Density-matrix bounds for H₂AsNH as the As–N bond stretches, (5e, 5o)

The model geometry is C1, with these bond lengths in Å: As–N 1.82; N–H1 1.03; As–H2 1.52; As–H3 1.53. Angles: H2–As–N 97°, H3–As–N 102°, H1–N–As 109°. Dihedrals: H2–As–N–H1 149°, H3–As–N–H1 52°. From there As–N is set to r = 1.5, 1.82, 2.2, 2.6, 3.1, 3.6 and 4.5 Å, the pieces moving rigidly. At each point H is the Coulomb Hamiltonian of 5 electrons in the 5 natural orbitals of a doublet CASSCF/cc-pVDZ solution, with 19 inner orbitals kept full. This finite model is defined by its integrals in double precision, and its lower bounds say nothing about the continuum.

Orbitals at 1.82 Å (main atomic weights):
1: σ(N–H1); N 2p 57%, H1 1s 37%
2: σ(As–N); N 2p 58%, As 4p 32%
3: N 2p
4: σ*(As–N); As 4p 41%, N 2p 21%, non-valence 13%
5: σ*(N–H1); H1 1s 52%, N 2p 33%

E(r) is H's lowest doublet eigenvalue, in millihartree (mEh) from −2290.301 hartree. The correlation energy will mean its depth below Φ, the high-spin determinant of these orbitals with most weight in that state. How do the lower bounds hold up along this path, and what do they prove about its shape?

Energy bounds are rounded outwards (lower ones down, upper ones up). The gaps and percentages that follow come from the printed numbers, and are rounded up where marked ≤.

⟨H⟩ is linear in the one- and two-electron density matrices (the moments), so its minimum under conditions that every state obeys is a lower bound, here certified in interval arithmetic. The minimizing moments are called the optimum. With annihilators a, occupations n = a†a and their total N, ⟨B†B⟩ ≥ 0 for any linear combination B of monomials aa (D), a†a† (Q) or a†a (G). For aaa (T1) or a†aa (T2), the three-electron terms cancel in ⟨B†B + BB†⟩ ≥ 0. With S_z = S = 1/2, the sum rules are ⟨X(N↑ − 3)⟩ = ⟨X(N↓ − 2)⟩ = ⟨XS₊⟩ = 0 for X = 1 or a†a.

Full CI gives the trial state Ψ, which is numerically exact, so the gaps below are the lower bounds' own slack.
r | natural occupations | weight of Φ | correlation energy | E ≤
1.5 Å | 1.99 1.98 1.00 0.02 0.01 | 0.98 | 39.6 | 51.834
1.82 Å | 1.98 1.97 1.00 0.03 0.02 | 0.97 | 47.5 | −47.404
2.2 Å | 1.97 1.91 1.00 0.09 0.03 | 0.94 | 62.4 | −34.549
2.6 Å | 1.97 1.72 1.00 0.28 0.03 | 0.82 | 92.5 | −6.705
3.1 Å | 1.97 1.37 1.00 0.63 0.03 | 0.60 | 146 | 7.211
3.6 Å | 1.97 1.18 1.00 0.82 0.03 | 0.47 | 190 | 10.323
4.5 Å | 1.97 1.05 1.00 0.95 0.03 | 0.39 | 236 | 11.515
At 3.1 Å, 3.6 Å and 4.5 Å, Φ is a poor reference. It may lie well above the Hartree–Fock determinant, which would make the relative gaps there look smaller.

Lower bounds, with each gap as a share of the correlation energy:
r | DQ | DQG | DQG+T1 | DQG+T1+T2
1.5 Å | −22.9 (189%) | 50.888 (2.4%) | 51.646 (0.47%) | 51.806 (0.071%)
1.82 Å | −132.1 (178%) | −48.786 (2.9%) | −47.664 (0.55%) | −47.458 (0.11%)
2.2 Å | −123.7 (143%) | −36.76 (3.5%) | −34.880 (0.53%) | −34.607 (0.093%)
2.6 Å | −86.7 (86%) | −9.57 (3.1%) | −6.994 (0.31%) | −6.748 (0.046%)
3.1 Å | −70.0 (53%) | 4.42 (1.9%) | 7.063 (0.10%) | 7.200 (0.0075%)
3.6 Å | −68.2 (41%) | 8.16 (1.1%) | 10.209 (0.060%) | 10.319 (0.0021%)
4.5 Å | −69.5 (34%) | 10.011 (0.64%) | 11.430 (0.036%) | 11.514 (≤ 0.00043%)
mean seconds | 0.1 | 0.2 | 0.4 | 2.1

Next is the DQG optimum, uncertified. An eigenvalue is the least value of a condition's mean square over B with coefficients of norm 1 (– if above −10⁻⁵).
r | DQG gap | largest difference from Ψ's occupations | T1 eigenvalue | T2 eigenvalue | gap closed by T1
1.5 Å | 0.946 | 0.0009 | −0.0014 | −0.0023 | 80%
1.82 Å | 1.382 | 0.0017 | −0.0024 | −0.0042 | 81%
2.2 Å | 2.211 | 0.0046 | −0.0034 | −0.0059 | 85%
2.6 Å | 2.865 | 0.0030 | −0.0052 | −0.0082 | 90%
3.1 Å | 2.791 | 0.0077 | −0.0061 | −0.0093 | 95%
3.6 Å | 2.163 | 0.016 | −0.0062 | −0.0094 | 95%
4.5 Å | 1.504 | 0.016 | −0.0075 | −0.010 | 94%

At 1.82 Å, Ψ has the leading weights |22100⟩ 0.972, |20120⟩ 0.0092, |02102⟩ 0.0071 (digits are occupations of that point's natural orbitals, in order). The DQG optimum violates T1, for example on orbitals 1 [σ(N–H1)], 2 [σ(As–N)], 4 [σ*(As–N)] and 5 [σ*(N–H1)]. Take B₁ = a₅↑a₄↑a₁↓ and B₂ = a₄↓a₄↑a₂↑ (braces are anticommutators).
rounded mean of | Ψ | DQG
{B₁†, B₁} = n₁↓n₄↑n₅↑ + (1−n₁↓)(1−n₄↑)(1−n₅↑) = 1 − n₁↓ − n₄↑ − n₅↑ + n₁↓n₄↑ + n₁↓n₅↑ + n₄↑n₅↑ | 0.0016 | 0.0015
{B₂†, B₂} = n₂↑n₄↑n₄↓ + (1−n₂↑)(1−n₄↑)(1−n₄↓) | 0.0007 | 0.0004
{B₁†, B₂} = [n₄↑ + (1−n₄↑)]a†₁↓a†₅↑a₄↓a₂↑ = a†₁↓a†₅↑a₄↓a₂↑ | 0.0007 | 0.0021
In the last column the cross term's size exceeds the Cauchy–Schwarz limit √(0.0015×0.0004) = 0.0008. For B = B₁ − B₂, ⟨B†B + BB†⟩ = 0.0015 + 0.0004 − 2×0.0021 = −0.0023, against 0.0009 in Ψ. Alone, this 2×2 block gives E ≥ −48.739, closing 3.4% of the gap.

That optimum also violates T2, for example on orbitals 1 [σ(N–H1)], 2 [σ(As–N)], 4 [σ*(As–N)] and 5 [σ*(N–H1)]. Take B₁ = a†₁↑a₂↓a₁↓ and B₂ = a†₄↑a₅↓a₁↓.
rounded mean of | Ψ | DQG
{B₁†, B₁} = (1−n₁↑)n₁↓n₂↓ + n₁↑(1−n₁↓)(1−n₂↓) = n₁↑ − n₁↑n₁↓ − n₁↑n₂↓ + n₁↓n₂↓ | 0.0016 | 0.0014
{B₂†, B₂} = n₁↓(1−n₄↑)n₅↓ + (1−n₁↓)n₄↑(1−n₅↓) | 0.0008 | 0.0012
{B₁†, B₂} = [n₁↓ + (1−n₁↓)]a†₂↓a†₄↑a₅↓a₁↑ = a†₂↓a†₄↑a₅↓a₁↑ | 0.0007 | 0.0021
In the last column the cross term's size exceeds the Cauchy–Schwarz limit √(0.0014×0.0012) = 0.0013. For B = B₁ − B₂, ⟨B†B + BB†⟩ = 0.0014 + 0.0012 − 2×0.0021 = −0.0016, against 0.0010 in Ψ. Alone, this 2×2 block gives E ≥ −48.775, closing 0.8% of the gap.

At 2.6 Å, where the DQG gap is largest in mEh, Ψ has the leading weights |22100⟩ 0.820, |20120⟩ 0.113, |21110⟩ 0.051. The DQG optimum violates T2, for example on orbitals 1 [σ(N–H1)], 3 [N 2p] and 5 [σ*(N–H1)]. Take B₁ = a†₃↑a₃↓a₁↓ and B₂ = a†₁↑a₅↓a₁↓.
rounded mean of | Ψ | DQG
{B₁†, B₁} = n₁↓(1−n₃↑)n₃↓ + (1−n₁↓)n₃↑(1−n₃↓) = n₃↑ − n₁↓n₃↑ + n₁↓n₃↓ − n₃↑n₃↓ | 0.0464 | 0.0465
{B₂†, B₂} = (1−n₁↑)n₁↓n₅↓ + n₁↑(1−n₁↓)(1−n₅↓) | 0.0025 | 0.0001
{B₁†, B₂} = −[n₁↓ + (1−n₁↓)]a†₁↑a†₃↓a₅↓a₃↑ = −a†₁↑a†₃↓a₅↓a₃↑ | 0.0080 | 0.0114
In the last column the cross term's size exceeds the Cauchy–Schwarz limit √(0.0465×0.0001) = 0.0022. For B = B₁ − 3B₂, ⟨B†B + BB†⟩ = 0.0465 + 9×0.0001 − 6×0.0114 = −0.0210, against 0.0209 in Ψ. Alone, this 2×2 block gives E ≥ −9.33, closing 8.4% of the gap.

That optimum also violates T1, for example on orbitals 1 [σ(N–H1)], 3 [N 2p] and 5 [σ*(N–H1)]. Take B₁ = a₅↓a₅↑a₃↑ and B₂ = a₅↑a₃↓a₁↑.
rounded mean of | Ψ | DQG
{B₁†, B₁} = n₃↑n₅↑n₅↓ + (1−n₃↑)(1−n₅↑)(1−n₅↓) = 1 − n₃↑ − n₅↑ − n₅↓ + n₃↑n₅↑ + n₃↑n₅↓ + n₅↑n₅↓ | 0.0441 | 0.0453
{B₂†, B₂} = n₁↑n₃↓n₅↑ + (1−n₁↑)(1−n₃↓)(1−n₅↑) | 0.0021 | 0.0001
{B₁†, B₂} = −[n₅↑ + (1−n₅↑)]a†₃↑a†₅↓a₃↓a₁↑ = −a†₃↑a†₅↓a₃↓a₁↑ | 0.0080 | 0.0114
In the last column the cross term's size exceeds the Cauchy–Schwarz limit √(0.0453×0.0001) = 0.0021. For B = B₁ − 3B₂, ⟨B†B + BB†⟩ = 0.0453 + 9×0.0001 − 6×0.0114 = −0.0222, against 0.0150 in Ψ. Alone, this 2×2 block gives E ≥ −9.35, closing 7.7% of the gap.

At 4.5 Å, Ψ has the leading weights |22100⟩ 0.394, |20120⟩ 0.346, |21110⟩ 0.244. The DQG optimum violates T2, for example on orbitals 1 [σ(N–H1)], 2 [σ(As–N)], 4 [σ*(As–N)] and 5 [σ*(N–H1)]. Take B₁ = a†₂↓a₅↓a₁↓ and B₂ = a†₄↑a₅↓a₁↑.
rounded mean of | Ψ | DQG
{B₁†, B₁} = n₁↓(1−n₂↓)n₅↓ + (1−n₁↓)n₂↓(1−n₅↓) = n₂↓ − n₁↓n₂↓ + n₁↓n₅↓ − n₂↓n₅↓ | 0.0025 | 0.0013
{B₂†, B₂} = n₁↑(1−n₄↑)n₅↓ + (1−n₁↑)n₄↑(1−n₅↓) | 0.0007 | 0.0002
{B₁†, B₂} = −[n₅↓ + (1−n₅↓)]a†₁↓a†₄↑a₂↓a₁↑ = −a†₁↓a†₄↑a₂↓a₁↑ | 0.0000 | −0.0044
In the last column the cross term's size exceeds the Cauchy–Schwarz limit √(0.0013×0.0002) = 0.0005. For B = B₁ + B₂, ⟨B†B + BB†⟩ = 0.0013 + 0.0002 − 2×0.0044 = −0.0073, against 0.0032 in Ψ. Alone, this 2×2 block, the better of two tried, gives E ≥ 10.174, closing 11% of the gap.

One point's lower bound and another's upper bound enclose E(4.5 Å) − E(1.82 Å), which the trial energies put at 58.919.
conditions | at least | at most | width over that
DQG | 10.011 − (−47.404) = 57.415 | 11.515 − (−48.786) = 60.301 | 4.9%
DQG+T1 | 11.430 − (−47.404) = 58.834 | 11.515 − (−47.664) = 59.179 | 0.59%
DQG+T1+T2 | 11.514 − (−47.404) = 58.918 | 11.515 − (−47.458) = 58.973 | 0.093%
DQG proves that 1.82 Å is the lowest of these points in this orbital space, whereas DQ cannot rule out 2.2 Å, 2.6 Å, 3.1 Å, 3.6 Å or 4.5 Å.